Is there a bond in the 9lπ state of BeHe⁵⁺?

An electron in ℝ³ has H = −½Δ − 4/r_A − 2/r_B in atomic units, with A and B fixed R apart. In ξ = (r_A+r_B)/R and η = (r_B−r_A)/R, the level that becomes 9l in the united atom, 9lπ, has axial angular momentum m = 1, no node in ξ and 7 nodes in η. With its energy E(R), does W = E + 8/R have a well, or dip under its limit at infinite R?

Bounds are rounded outwards (lower ones down, upper ones up), with distances after "good to" rounded up. The percentage and the limit on t come from the printed numbers, and are rounded down.

The levels 2pπ, 3dπ, … differ only in η nodes and never cross. At large R the first 7 go to A's n = 2 to 6 and B's n = 2 to 3, so 9lπ ends at −8/49 on A, with n = 7 and parabolic numbers n₁ = 0, n₂ = 5. There W ≈ −8/49 + 6/R − 105/(4R²) − 2499/(8R³) (uncertified), which repels at long range through the charges 2 and 3 of the fragments.

With E = −2p²/R², 2r_Ar_B(H−E) is the sum of X = −∂(ξ²−1)∂ + 1/(ξ²−1) + p²(ξ²−1) − 6Rξ on ξ > 1 and Y = −∂(1−η²)∂ + 1/(1−η²) + p²(1−η²) − 2Rη on |η| < 1. X's lowest eigenvalue α and Y's eighth β grow with p and cancel at the level, so 9lπ lies above a trial energy exactly when α + β > 0 there. On Laguerre and Legendre series, X and Y are diagonal plus a sum of squares. Dropping the squares beyond a cut gives exact floors under α and β, and zeroing the coefficients beyond it gives ceilings. At R = 47, cuts at N Laguerre and L Legendre terms give:
N | L | W ≥ | W ≤ | above −8/49?
2 | 11 | −0.544 | −0.042 | undecided
2 | 13 | −0.223 | −0.052 | undecided
2 | 15 | −0.146 | −0.053 | yes
2 | 17 | −0.067 | −0.053 | yes
3 | 19 | −0.057 | −0.053 | yes
3 | 21 | −0.055 | −0.053 | yes

By the virial theorem the product RE falls as R grows, with slope −⟨−½Δ⟩. So a floor under E at R keeps W ≥ −8/49 inwards as far as (RE + 8)/(−8/49). From R = 150:
E(150) ≥ −0.178, so RW ≥ 150×(−0.178) + 8 = −18.7, good to 115.
E(115) ≥ −0.183, so RW ≥ 115×(−0.183) + 8 = −13.045, good to 80.
E(80) ≥ −0.194, so RW ≥ 80×(−0.194) + 8 = −7.52, good to 47.
E(47) ≥ −0.225, so RW ≥ 47×(−0.225) + 8 = −2.575, good to 16.
E(16) ≥ −0.28, so RW ≥ 16×(−0.28) + 8 = 3.52, which isn't negative.
These 5 steps (80 ms) prove W ≥ −8/49 for all R ≤ 150. They exclude neither a well above −8/49 nor one beyond 150. The 6/R alone would allow steps of 6/(8/49) ≈ 36.8; the first is 35, and the shortest but the last 31.

At R = 47, E ≤ −0.2242 lies at least 0.0609 under −8/49, which is at least 35.7% of the repulsion 8/47. Multiplying both charges by t and dividing R by t multiplies E by t² and the repulsion by t³, so 9lπ would dip under its limit for t < 0.357.